Weighted cluster bounds for the extended Hubbard model on the square lattice at n = 1/4

Spin-½ electrons move on an infinite two-dimensional lattice. The bond vectors, in the lattice basis, are (1,0), (0,1). Each site has four bonds.

  H = Σ_bonds [−t T_ij + V n_i n_j] + Σ_sites U d_i,

with T_ij = Σ_σ (c†_iσ c_jσ + h.c.), n_i = n_i↑ + n_i↓ and d_i = n_i↑ n_i↓. Here t = 1, V = 1.5 and U = 4. There are n = 1/4 electrons per site, and e is the ground-state energy per site. How well do clusters of 2 to 8 sites bound e from below?

Bounds are rounded outwards (lower ones down, upper ones up), and levels are rounded down unless marked “about”; a tiny safety margin can shift even round values. Unless stated otherwise, gaps and percentages come from the printed numbers.

Single bonds. Sharing each site's terms equally among its bonds writes H as a sum of two-site operators h.
  2 per cell: h = −T_12 + 1.5 n_1 n_2 + (d_1 + d_2). Its covalent and even ionic singlets form [[1.5, −2], [−2, 1]]. With N = 0 to 4 electrons the lowest levels are 0, −1, 1.25 − 0.25√65 ≥ −0.7656, 3 and 8.
A bond holds N = 1/2 on average, and the cheapest mixture has N = 0 and 1, with weights 1/2 and 1/2, so e ≥ 2 × [1/2 × (0) + 1/2 × (−1)] = −1.0000.

Upper bounds come from trial states. Uncorrelated sites, filled at random so as to minimize just the on-site terms, have energy 0.1875. A Hartree–Fock state with no appreciable local spins and about equal densities on all sites gives e ≤ −0.6280. Separate strips holding 7/8 of the bonds, in matrix-product states of bond dimension 50, give e ≤ −0.5969. A gap is the distance from a lower bound to −0.6280, relative to the energy 0.1875 + 0.6280 = 0.8155 gained over the uncorrelated sites.

Anderson's clusters. Averaging a ground state over the lattice's symmetries keeps its energy and gives equivalent terms equal means. So if a cluster operator h has the same total coefficient, for each type of term, as one cell of H − μ Σ n_i, then e − 0.25μ = ⟨h⟩, which is at least the lowest level λ of h over all sectors of particle number and Sᶻ. Each bound has its own best μ, and a cluster's means refer to a mixture of the lowest states of h with the right density. The table gives the lower bound on e when each total is shared equally, and when the shares are optimized. Sites are named by position, so 10 is the site at (1,0).
row | sites | shape | bonds | largest sector | equal weights | optimized | gap | seconds
(a) | 00 01 10 | path | 2 | 9 | −1.0607 | −1.0001 | 46% | <0.1
(b) | 00 01 10 11 | 4-ring | 4 | 36 | −1.0001 | −1.0001 | 46% | <0.1
(c) | 00 01 02 11 | star | 3 | 36 | −1.1548 | −1.0001 | 46% | <0.1
(d) | 00 01 02 10 11 | 4-ring, one dangling site | 5 | 100 | −0.9689 | −0.9217 | 36% | <0.1
(e) | 01 10 11 12 21 | star | 4 | 100 | −1.1064 | −0.9176 | 36% | <0.1
(f) | 00 01 02 10 11 12 | two 4-rings | 7 | 400 | −0.9100 | −0.8901 | 32% | 0.1
(g) | 01 02 10 11 12 21 | 4-ring, two dangling sites | 6 | 400 | −0.9848 | −0.8892 | 32% | 0.2
(h) | 00 01 02 10 11 12 21 | two 4-rings, one dangling site | 8 | 1225 | −0.9422 | −0.8759 | 30% | 0.7
(i) | 00 01 02 10 11 12 20 21 | three 4-rings | 10 | 4900 | −0.9174 | −0.8731 | 30% | 7
(j) | 01 02 10 11 12 13 21 22 | two 4-rings, two dangling sites | 9 | 4900 | −0.9753 | −0.8656 | 29% | 4
With equal weights (c), (e), (g), (h), (i) and (j) each lose to some smaller cluster. Optimized, (f) with 6 sites beats every equal-weight row. At equal size, optimized (e) beats (d), (g) beats (f) and (j) beats (i) despite having fewer bonds.

Number the sites as listed, from 1. Row (d) has bonds 12 14 23 25 45. Its optimized weights, at μ = −2.37, round to
  h = −0.81(T_12 + T_25)/2 − 0.55(T_14 + T_45)/2 − 0.64 T_23 + 1.52(d_1 + d_5)/2 + 1.39 d_2 + 0.53 d_3 + 0.56 d_4 + 1.64(n_1 n_2 + n_2 n_5)/2 + 0.98(n_1 n_4 + n_4 n_5)/2 + 0.38 n_2 n_3 + 0.67(n_1 + n_5)/2 + 1.03 n_2 + 0.41 n_3 + 0.26 n_4.
With 0, 1, 2, … electrons the lowest levels are about 0.00, −0.329, −0.329, 0.14, 0.88, 2.07, 3.45, 5.83, 8.73, 14.08, 20.74. The proved minimum gives e ≥ −0.3294 − 2.37 × 0.25 = −0.9219. A separate certificate, not shown, has less rounded coefficients, and its own minimum over all particle numbers gives −0.9217.

Row (f) has bonds 12 14 23 25 36 45 56. Its optimized weights, at μ = −2.61, round to
  h = −1.32(T_12 + T_23 + T_45 + T_56)/4 − 0.06(T_14 + T_36)/2 − 0.62 T_25 + 1.44(d_1 + d_3 + d_4 + d_6)/4 + 2.56(d_2 + d_5)/2 + 1.72(n_1 n_2 + n_2 n_3 + n_4 n_5 + n_5 n_6)/4 + 0.68(n_1 n_4 + n_3 n_6)/2 + 0.6 n_2 n_5 + 0.73(n_1 + n_3 + n_4 + n_6)/4 + 1.88(n_2 + n_5)/2.
The levels are about 0.00, −0.238, −0.237, 0.13, 0.68, 1.43, 2.34, 3.54, 4.86, 7.32, 10.45, 15.40, 21.22. The proved minimum gives e ≥ −0.2379 − 2.61 × 0.25 = −0.8904. A separate certificate with less rounded coefficients gives −0.8901.

Row (g) has bonds 12 14 25 34 45 46. Its optimized weights, at μ = −2.54, round to
  h = −0.41(T_12 + T_25)/2 − 0.95(T_14 + T_45)/2 − 0.64(T_34 + T_46)/2 + 1.37(d_1 + d_5)/2 + 0.32 d_2 + 0.58(d_3 + d_6)/2 + 1.73 d_4 + 0.58(n_1 n_2 + n_2 n_5)/2 + 1.25(n_1 n_4 + n_4 n_5)/2 + 1.17(n_3 n_4 + n_4 n_6)/2 + 0.87(n_1 + n_5)/2 + 0.26 n_2 + 0.3(n_3 + n_6)/2 + 1.11 n_4.
The levels are about 0.00, −0.254, −0.254, 0.02, 0.36, 0.81, 1.30, 2.22, 3.48, 5.17, 7.13, 13.27, 21.08. The proved minimum gives e ≥ −0.2544 − 2.54 × 0.25 = −0.8894. A separate certificate with less rounded coefficients gives −0.8892.

Row (j) has bonds 12 14 25 34 45 47 56 58 78. In its certificate, at μ = −2.44, h is the sum over rows of the coefficient times the average of the operators.
operators | equal share | mean at equal shares (uncertified) | optimized coefficient, rounded
T_ij, total −2:
  T_12, T_78 | 2/9 | 0.46 | −0.01
  T_14, T_25, T_47, T_58 | 4/9 | 0.62 | −0.31
  T_34, T_56 | 2/9 | 0.41 | −0.14
  T_45 | 1/9 | 0.82 | −1.54
d_i, total 4:
  d_1, d_2, d_7, d_8 | 1/2 | 0.005 | 0.27
  d_3, d_6 | 1/4 | 0.0006 | 0.09
  d_4, d_5 | 1/4 | 0.03 | 3.64
n_i n_j, total 3:
  n_1 n_2, n_7 n_8 | 2/9 | 0.02 | 0.08
  n_1 n_4, n_2 n_5, n_4 n_7, n_5 n_8 | 4/9 | 0.04 | 2.1
  n_3 n_4, n_5 n_6 | 2/9 | 0.01 | 1.02
  n_4 n_5 | 1/9 | 0.11 | −0.2
n_i, total 2.44:
  n_1, n_2, n_7, n_8 | 1/2 | 0.24 | −0.2
  n_3, n_6 | 1/4 | 0.10 | −0.1
  n_4, n_5 | 1/4 | 0.43 | 2.74
The levels are about 0.00, −0.254, −0.256, −0.231, −0.249, −0.257, −0.257, −0.258, −0.259, −0.20, −0.15, −0.04, 0.06, 3.02, 6.62, 13.43, 20.88. The proved minimum gives e ≥ −0.2592 − 2.44 × 0.25 = −0.8692. A separate certificate with less rounded coefficients gives −0.8656. Equal weights let ⟨T_45⟩ exceed ⟨T_34⟩ by 0.41, and the optimum brings both to about 0.49.

Reweighting (j) gains 0.1097, or 32% of its gap at equal weights. By the unrounded bounds of separate runs, reweighting only n_i gives 80% of that gain, only T_ij gives 62%, only n_i n_j gives 42% and only d_i gives 32%. Reweighting all but n_i gives 90%, all but T_ij gives 91%, all but n_i n_j gives 94% and all but d_i gives 90%.

The gap 0.2376 of (j) splits among the terms of H by the difference of their uncertified means:
term | coefficient per site | mean in the bound | in the best trial state | part of the gap
T_ij | −2 | 0.490 | 0.408 | 0.164
d_i | 4 | 0.008 | 0.016 | 0.032
n_i n_j | 3 | 0.028 | 0.042 | 0.042

Result: −0.8656 ≤ e ≤ −0.6280, a gap of 29%. The lower bound comes from the separate certificate for row (j).